Ising network of seven spins with a mode that stretches one bond and shortens another

With Pauli matrices X, Y, Z, and no cut-off on the quanta, whose energy is the unit,
H = h + a†a + gV(a + a†), g = 0.8,
h = 0.5(X₁ + X₂ + X₃ + X₄ + X₅ + X₆ + X₇) + 0.5(Z₁Z₂ + Z₂Z₃ + Z₂Z₇ + Z₃Z₄ + Z₄Z₅ + Z₄Z₆ + Z₅Z₆ + Z₆Z₇),
V = −Z₂Z₃ + Z₂Z₇.
Enclose the lowest energy E.

Bounds are rounded outwards (lower ones down, upper ones up). Gaps come from the printed numbers.

h has the lowest level −4.372. With |A|² = A†A, dropping |a + gV|² leaves h − 0.64V² ≥ −6.197, where
V² = 2 − 2Z₃Z₇.
The bound ignores the commutators
C = [h, V] = i(Y₂Z₃ + Z₂Y₃ − Y₂Z₇ − Z₂Y₇),
D = [V, C] = −4X₂ − 2(X₃ + X₇) + 4X₂Z₃Z₇,
C†C = 4 + 2(X₂X₃ + X₂X₇ − Y₃Y₇ − Z₃Z₇).

Eigenstates have ⟨[H, Va]⟩ = ⟨(C − V)a − gV²⟩ = 0. Adding cg times this and its adjoint turns the square into |a + g(1 − c)V − gcC|², and leaves h − g²[(1 + c²)V² − c(1 − c)D + c²C†C]. Its lowest level, a lower bound on E for any c, is at least −6.049 at c = 0.03, −5.965 at 0.05, −5.806 at 0.1, −5.881 at 0.15 and −6.098 at 0.2 (near the best of eleven values tried, 60 ms in all). For c = 0.1 the operator is
h − 0.6464V² + 0.0576D − 0.0064C†C = −1.3184 + 0.5(X₁ + X₄ + X₅ + X₆) + 0.2696X₂ + 0.3848(X₃ + X₇) + 0.5(Z₁Z₂ + Z₂Z₃ + Z₂Z₇ + Z₃Z₄ + Z₄Z₅ + Z₄Z₆ + Z₅Z₆ + Z₆Z₇) − 0.0128(X₂X₃ + X₂X₇ − Y₃Y₇) + 1.3056Z₃Z₇ + 0.2304X₂Z₃Z₇.

The adiabatic bound works with the coordinate q = (a + a†)/2 instead. The zero-point energy of an oscillator of frequency κ gives a†a ≥ (1 − κ²)q² − (1 − κ)/2, and what is left can be minimized at each q. The lowest level of h + 1.6qV is concave in q, so it lies above its chords, and its slope is at most 3.2 in size. At q = 0, ±0.25, …, ±2 it is at least −4.372, −4.508, −4.971, −5.639, −6.376, −7.139, −7.915, −8.697, −9.484. With κ = 0.1 the worst piece is −3.223 − 3.128q + 0.99q² − 0.45, at q ≈ 1.580, so E ≥ −6.144. A finer and wider grid gives −6.143 at κ = 0.1, and a coherent state at q = 1.5625 gives E ≤ −5.667.

Ritz gives −4.763 with 1 quantum, −5.095 with 2, −5.509 with 4 and −5.6833 with 8. From below, E ≥ x if every 128×128 pivot Fₙ = h + n − x − (n + 1)g²VFₙ₊₁⁻¹V is positive, where a completed square shows Fₙ ≥ n/2 for large n. With that and Ritz at 26 quanta, E is in [−5.6878367, −5.6878366] (0.4 s). Relative to the shift from h's level (≈ 1.32) the gaps are 39% (square), 9.0% (commutator) and 34% (adiabatic).

uncertified means | h | V² | D | C†C
lowest level at c = 0 | −3.85 | 3.67 | 8.39 | 6.50
at c = 0.1 | −3.78 | 3.72 | 7.20 | 6.28
Ritz state, with ⟨a†a⟩ ≈ 2.3 | −3.27 | 3.88 | 1.84 | 6.27

As g varies, with the lower bounds on the left:
g | square | commutator (c) | adiabatic (κ) | E | coherent state
0.2 | −4.430 | −4.406 (0.2) | −4.412 (0.92) | [−4.393, −4.392] | −4.371
0.4 | −4.661 | −4.539 (0.2) | −4.572 (0.65) | [−4.475, −4.474] | −4.371
0.6 | −5.222 | −4.908 (0.2) | −5.096 (0.2) | [−4.781, −4.780] | −4.645
0.8 | −6.197 | −5.806 (0.1) | −6.143 (0.1) | [−5.688, −5.687] | −5.667
1.2 | −9.273 | −8.872 (0.05) | −9.293 (0.05) | [−8.806, −8.805] | −8.803
1.6 | −13.706 | −13.353 (0.03) | −13.761 (0) | [−13.262, −13.261] | −13.257